Partition function of an Ising spin glass on a preferential-attachment graph

Spins σ = ±1 on sites a to i have H = −ΣJσσ′ over 14 bonds.
J = 1: ae, cf, ch
J = −1: ag, ai, ce
J = 3: ac, ad, bc, bg, cd
J = −3: bf, ci, eh
Bound ln Z at kT = 5.

Bounds are rounded outwards (lower ones down, upper ones up), and the gaps between them come from the printed numbers.

As a trial state, keep only the tree ac, bc, bf, bg, cd, ch, ci, eh. Correlations multiply along it, with t₁ = tanh(1/5) = 0.1974 and t₃ = tanh(3/5) = 0.5370, so the other bonds' J⟨σσ⟩ are: ad via c, 3t₃²; ae via ch, −t₁t₃²; ag via cb, −t₃³; ai via c, t₃²; ce via h, t₁t₃; cf via b, −t₃². Gibbs–Bogoliubov adds (t₁t₃ + 3t₃² − t₁t₃² − t₃³)/T to 9 ln 2 + 7 ln cosh(3/5) + ln cosh(1/5), so ln Z ≥ 7.601. Retuning the tree's correlations gives 7.730, with ac moving most, to 0.82.

If a random tree contains each bond with probability ρ, then H is the mean of tree models with couplings J/ρ, and convexity bounds ln Z from above. With the two trees
ad, ag, ai, bc, bf, cd, ce, ch
ac, ad, ae, bf, bg, cf, ci, eh
equally likely, ln Z ≤ 9 ln 2 + 3 ln cosh(6/5) + 2 ln cosh(3/5) + 3 ln cosh(2/5) ≤ 8.594. Weighting all spanning trees by Π|J| makes ρ = |J| times the effective resistance: it runs from 257/764 on ai to 157/191 on eh. The unrounded values give 8.413.

Any n sites can hold Σρ ≤ n − 1, and within that limit the best ρ evens out |J|/ρ. Taking the densest part each time, and then contracting it, gives ac, ad, cd, with Σ|J| = 9 for two tree bonds; then ai, ci, with Σ|J| = 4 for one tree bond; then ag, bc, bf, bg, cf, with Σ|J| = 11 for three tree bonds; then ae, ce, ch, eh, with Σ|J| = 6 for two tree bonds. So ln Z ≤ 9 ln 2 + 2 ln cosh(9/10) + ln cosh(4/5) + 3 ln cosh(11/15) + 2 ln cosh(3/5) ≤ 8.333, whatever the signs.

Splitting Z by the relative signs of some spins merges them into one, which feels the sum of their fields. Each line bounds one branch's ln Z with its own best ρ, after any constant ΣJσσ′/T among the merged spins.
a = c: field 3b + 6d + f − g + h − 4i; 3/5 + 8 ln 2 + ln cosh(6/5) + ln cosh(4/5) + 3 ln cosh(11/15) + ln cosh(3/5) + ln cosh(1/5) ≤ 7.963
a = −c: field −3b + 2e − f − g − h + 2i; −3/5 + 8 ln 2 + 3 ln cosh(11/15) + 2 ln cosh(3/5) + ln cosh(2/5) ≤ 6.107
a = c = b: field 6d − 2f + 2g + h − 4i; 6/5 + 7 ln 2 + ln cosh(6/5) + ln cosh(4/5) + ln cosh(3/5) + 2 ln cosh(2/5) + ln cosh(1/5) ≤ 7.283
a = c = −b: field 6d + 4f − 4g + h − 4i; 7 ln 2 + ln cosh(6/5) + 3 ln cosh(4/5) + ln cosh(3/5) + ln cosh(1/5) ≤ 6.508
a = −c = b: field 2e − 4f + 2g − h + 2i; −6/5 + 7 ln 2 + ln cosh(4/5) + 2 ln cosh(3/5) + 2 ln cosh(2/5) ≤ 4.439
a = −c = −b: field 2e + 2f − 4g − h + 2i; 7 ln 2 + ln cosh(4/5) + 2 ln cosh(3/5) + 2 ln cosh(2/5) ≤ 5.639
The table sums Z over these branches and those of further splits, giving each its own retuned tree for the lower bound. The spins are picked greedily for the upper bound, in an untimed search. Gaps are relative to ln Z − 9 ln 2, which by enumeration is 1.578.
spins merged | ln Z ≥ | ln Z ≤ | gap | time
ac | 7.789 | 8.109 | 20% | 0.06 s
acb | 7.814 | 7.821 | 0.44% | 0.05 s
acbe | 7.815 | 7.816 | 0.063% | 0.02 s

Of five rings of 3 bonds, ace and bcf are frustrated; of five rings of 4 bonds, acbg, ache, adce and aeci are frustrated. Enumeration gives the levels −24 (×2), −22 (×4), −20 (×6), −18 (×6), … and ln Z = 7.816. Bethe's choice ρ = 1 gives 7.719, which the bounds already show to be too low. At other temperatures, without branching, ln Z is bounded as follows.
T | tree ≥ | exact | reweighted ≤
20 | 6.32 | 6.34 | 6.39
10 | 6.59 | 6.64 | 6.80
5/2 | 11.42 | 11.48 | 13.12
5/4 | 20.31 | 20.34 | 24.73